From density inequalities to an energy bound: U⁶⁺

The uranium ion U⁶⁺ has 86 electrons and a fixed nucleus, with H = Σᵢ(−½∇ᵢ² − 92/rᵢ) + W (continuum, nonrelativistic, atomic units), where W sums 1/rᵢⱼ over 3655 pairs. A state with density ρ has kinetic energy T ≥ K∫ρ^(5/3) with K = 2.235 (Lieb–Thirring, with Frank, Hundertmark, Jex and Nam's constant), and ⟨W⟩ ≥ D(ρ) − C∫ρ^(4/3) with C = 1.68 (Lieb–Oxford), where D is the Hartree energy. Use them to bound U⁶⁺'s lowest energy E.

Bounds are rounded outwards (lower ones down, upper ones up). Gaps and percentages come from the printed numbers.

The Hartree–Fock determinant [Xe] 4f¹⁴ 5d¹⁰ 6s² 6p⁶ ¹S gives E ≤ −25657. It has T = 25657 against K∫ρ^(5/3) = 19094, and a repulsion 428 below its Hartree energy against the allowance C∫ρ^(4/3) = 939 (ρ spherically averaged). So Lieb–Thirring gives away 6563, or 26% of T, and Lieb–Oxford 511.

Without W, Lieb–Thirring gives E ≥ −1.471 × 92² × 86^(1/3) ≥ −54957, where the exact shells give −92²(2/2 + 8/8 + 18/18 + 32/32 + 26/50) ≥ −38258. To keep W, use D(ρ) ≥ ∫Vρ − D(σ), which drops D(ρ − σ) ≥ 0. Here σ is a sum of Gaussians of charges q and radii a, with the potential V = Σq erf(r/a)/r. Then E ≥ 86μ − D(σ) + ∫min[Kρ^(5/3) − Cρ^(4/3) − (92/r − V + μ)ρ], minimized over ρ at each point. With (q, a) = (2.1, 0.01), (12.1, 0.048), (32.8, 0.16), (38, 0.49) and μ = −5, E ≥ −38970. That is still 712 below the bare shells.

Instead, apply Lieb–Thirring only to a share ε of T, just to tame the concave term, and keep the rest exact. As f(ρ) = εKρ^(5/3) − Cρ^(4/3) ≥ −C²ρ/(4εK), that costs about εT + 86C²/(4εK) = 25657ε + 27.2/ε, which suggests ε ≈ 0.033. The full bound is best at ε = 0.032, which leaves 86 electrons in h = −0.484∇² − 92/r + V − C²/(0.128K), a shift of about 9.87. Then (q, a) = (1.3, 0.0093), (5.2, 0.037), (15.9, 0.1), (37.4, 0.29), (25.2, 0.88) gives D(σ) ≤ 9887.14 (the unrounded sum of self-energies near 72.5, 292, 1009, 1924, 288 and cross terms near 200, 232, 189, 42.0, 875, 751, 168, 2187, 510, 1148) and, per electron, the lower bounds 1s² −3788.32, 2s² −661.01, 2p⁶ −638.58, 3s² −173.95, 3p⁶ −163.20, 3d¹⁰ −143.19, 4s² −51.82, 4p⁶ −46.98, 4d¹⁰ −38.03, 4f¹⁴ −25.82, 5s² −20.66, 5p⁶ −18.82, 5d¹⁰ −15.64, 6s² −13.20, 6p⁶ −12.69, so E ≥ −17029.62 − 9887.14 ≥ −26917.

A better line under f is a tangent to its convex envelope g, taken at the local value of σ: f(ρ) ≥ g(σ) + g′(σ)(ρ − σ). For ε = 0.047, g = f above ρ = (C/(2εK))³ = 511, where the determinant has about 22 electrons. Now h = −0.4765∇² − 92/r + V + g′(σ), with (q, a) = (0.16, 0.0048), (1.2, 0.011), (5.3, 0.039), (15, 0.1), (37.4, 0.28), (26, 0.87). The tables give its terms at a few radii (adding V's parts as rounded), and then its filled levels beside the unscreened ones.

r | σ | V | g′(σ)
0.01 | 92200 | 16 + 96 + 150 + 169 + 151 + 34 = 616 | 256
0.03 | 11700 | 5 + 40 + 128 + 164 + 150 + 34 = 521 | 39.4
0.1 | 1290 | 2 + 12 + 53 + 126 + 145 + 34 = 372 | −3.64
0.3 | 104 | 0.5 + 4.0 + 17.7 + 50.0 + 108.5 + 32.4 = 213.1 | −6.72
1 | 1.89 | 0.2 + 1.2 + 5.3 + 15.0 + 37.4 + 23.3 = 82.4 | −6.72
3 | under 0.001 | 0.05 + 0.40 + 1.77 + 5.00 + 12.47 + 8.67 = 28.36 | −6.72

subshell | electrons | −92²/(1.906n²) | determinant's orbital energy | level ≥
1s | 2 | −4441 | −3720 | −3647.96
2s | 2 | −1110 | −654 | −644.22
2p | 6 | −1110 | −632 | −625.28
3s | 2 | −493 | −170 | −169.58
3p | 6 | −493 | −159 | −160.10
3d | 10 | −493 | −139 | −141.90
4s | 2 | −278 | −46.4 | −48.70
4p | 6 | −278 | −41.4 | −44.19
4d | 10 | −278 | −32.2 | −35.61
4f | 14 | −278 | −19.3 | −23.65
5s | 2 | −178 | −12.9 | −17.63
5p | 6 | −178 | −10.8 | −15.86
5d | 10 | −178 | −7.16 | −12.72
6s | 2 | −123 | −4.05 | −10.06
6p | 6 | −123 | −3.30 | −9.56

With D(σ) ≤ 9879.00 (the unrounded sum of self-energies near 2.13, 52.2, 287, 898, 1993, 310 and cross terms near 18.1, 24.4, 27.0, 24.1, 5.40, 177, 202, 181, 40.5, 836, 791, 179, 2129, 503, 1201) and ∫[σg′(σ) − g(σ)] ≤ 348.56, E ≥ −16439.64 − 9879.00 − 348.56 ≥ −26668. Other shares, with σ refitted, give:

ε | constant shift: E ≥ | tangent: E ≥ | gain
0.01 | −28204 | −28198 | 6
0.02 | −27106 | −27046 | 60
0.09 | −28031 | −26845 | 1186
0.2 | −31678 | −27616 | 4062

Evaluating each step in the determinant splits the gap (uncertified):

step | constant, ε = 0.032 | tangent, ε = 0.047
Lieb–Oxford | 511 | 511
Lieb–Thirring on εT | 210 | 308
replacing f by a line | 521 | 178
D(ρ − σ) | 3 | 2
the rest (orbital relaxation, mesh and rounding) | 15 | 12

The pointwise, constant and tangent bounds miss the determinant by 52%, 4.9% and 3.9% of its energy. In the last, Lieb–Oxford causes 51% of the gap. The bound −26668 closes 92% of the bare shells' gap. Onsager's smearing, which needs no share of T, gives the best bound, E ≥ −26073. The pointwise, constant and tangent bounds took 0.5, 1 and 7 seconds, but the constant one started from the σ of Onsager's bound, which took 7.